Zero-point energy of ²⁷Al³¹P⁻ from local energies

The ²Σ⁺ state of ²⁷Al³¹P⁻, not rotating and with electron spin ignored, is modelled in cm⁻¹ on the whole line by

H = −2.63 d²/dx² + V, V = 27460y² + 1000y³ + 900y⁴, y = 1 − e⁻ˣ < 1.

Here x = 1.5(r − 2.136) for a bond length r in Å, and the reduced mass 14.42 u gives the kinetic coefficient K = 2.63. V was fitted to B3LYP/def2-TZVPPD energies from 1.90 to 2.50 Å (rms error 1 cm⁻¹ about its unrounded minimum) and made to keep a single well outside that range; the rounded numbers define H.

Enclose the lowest eigenvalue E₀, and test the spectroscopic formulas for ²⁷Al³¹P⁻ against it. All claims are about this model, not about experiment.

Bounds, including any figure marked "at least", are rounded outwards (lower ones down, upper ones up). Slacks and percentages come from the printed numbers.

Expanding, V = 27460(x² − 0.9636x³ + 0.5615x⁴ + …). Perturbation theory then gives levels Y₀₀ + ωₑ(v + ½) − ωₑxₑ(v + ½)², with ωₑ = 2√(2.63·27460) = 537.474837, ωₑxₑ = 2.363579 and Dunham's constant Y₀₀ = 0.019589.

A Morse curve D(y − η)² has levels (2v + 1)√(KD)(1 − η) − K(v + ½)². With D = 27195.7 and η = −0.00014, V minus that curve is about −0.000533 − 7.615y + 264.3y² + 1000y³ + 900y⁴, which is at least −0.053 (lowest at y = 0.013). So

E₀ ≥ √(2.63·27195.7)·1.00014 − 2.63/4 − 0.053 ≥ 266.76.

For A = d/dx + W(y), H = K A†A + U with U = V − KW² + K(1 − y)dW/dy, so E₀ ≥ min U. A linear W repeats the Morse comparison. A term wy² in W would cancel the 1000y³ at w ≈ 1.86, and keeps U bounded below for |w| < √(900/2.63) = 18.5. Take

W = −0.4818 + 102.19y + 1.86y²,
U ≈ 268.1492 + 0.0007469y − 9.624y² + 0.2139y³ + 890.9y⁴.

U has minima 268.1231 at y = −0.074 and 268.1233 at y = 0.073, so E₀ ≥ 268.123. That removes 97% of the Morse bound's slack. It is still 0.043 under the best upper bound below, 268.1659200. In an uncertified grid solution the discarded K⟨A†A⟩ accounts for 1.8×10⁻⁵ cm⁻¹, and the rest is the mean of U above the bound.

From above, take φ = exp(−101.73x − 102.2e⁻ˣ). Integrating by parts, 204.4⟨yⁿ⁺¹⟩ = (0.94 − n)⟨yⁿ⟩ + n⟨yⁿ⁻¹⟩, so ⟨y⟩ = 0.004599, ⟨y²⟩ = 0.00489101796, ⟨y³⟩ = 1.9634×10⁻⁵ and ⟨y⁴⟩ = 7.1588×10⁻⁵. The kinetic energy is 2.63·101.73/2, and

E₀ ≤ ⟨H⟩ ≈ 133.774950 + 134.307353 + 0.019634 + 0.064429, at most 268.16637.

The local energy Hφ/φ ≈ 268.205 − 16.13y − 9.929y² + 1000y³ + 900y⁴ has variance σ² = 0.67733. Also V ≥ 27200(y + 0.0003)² − 1, which puts E₁ above 795.7. Temple's inequality, E₀ ≥ ⟨H⟩ − σ²/(E₁ − ⟨H⟩), then lowers ⟨H⟩ by 0.67733/(795.7 − 268.16637) ≈ 0.001284, to E₀ ≥ 268.16508.

Now multiply φ by a polynomial F(y). Any positive ψ gives Barta's bound E₀ ≥ min Hψ/ψ, which is the factorization with W = −ψ′/ψ; a linear program chooses F for it. Temple's bound uses the F of lowest energy (Ritz's). Each slack is the distance below 268.1659200, relative to the anharmonic shift |E₀ − ωₑ/2| = 0.571.

degree ≤ | Barta | slack | Temple | slack | Ritz (upper) | time
0 | 130.07 | 24200% | 268.16508 | 0.15% | 268.16637 | 300 ms
2 | 267.21 | 167% | 268.16508 | 0.15% | 268.16635 | 400 ms
4 | 268.076 | 16% | 268.1659182 | 0.00032% | 268.1659204 | 500 ms
6 | 268.1624 | 0.62% | 268.1659199 | 1.8×10⁻⁵% | 268.1659200 | 600 ms
8 | 268.165850 | 0.012% | 268.1659199 | 1.8×10⁻⁵% | 268.1659200 | 2.5 s

Barta's certificate for degree ≤ 6 is F = 1 + 0.011973y + 0.00841y² − 0.61y³ − 0.884y⁴ − 0.58y⁵ + 1.06y⁶. Its local energy dips to 268.16261 at y = −0.138, 268.16251 at y = −0.013 and 268.16247 at y = 0.104, while φ has an rms width of 0.070 in y. Sturm's theorem shows that neither F nor (H − 268.1624)(Fφ)/φ has a root with y ≤ 1.

Barta's bound passes Temple's for φ alone at degree 8. For ²⁷Al³¹P⁻ the best enclosure is 268.1659199 ≤ E₀ ≤ 268.1659200 cm⁻¹. Hence ωₑ/2 = 268.737 is too high by at least 0.57, ωₑ/2 − ωₑxₑ/4 = 268.1465 is too low by at least 0.019 and ωₑ/2 − ωₑxₑ/4 + Y₀₀ = 268.166113 is too high by at least 0.00019.

Gaps and ratios use the printed bounds unless stated. Intermediate decimals and uncertified values are each rounded from full precision. The final lower bound is the table's at degree 6, and the worked certificates are lower rungs.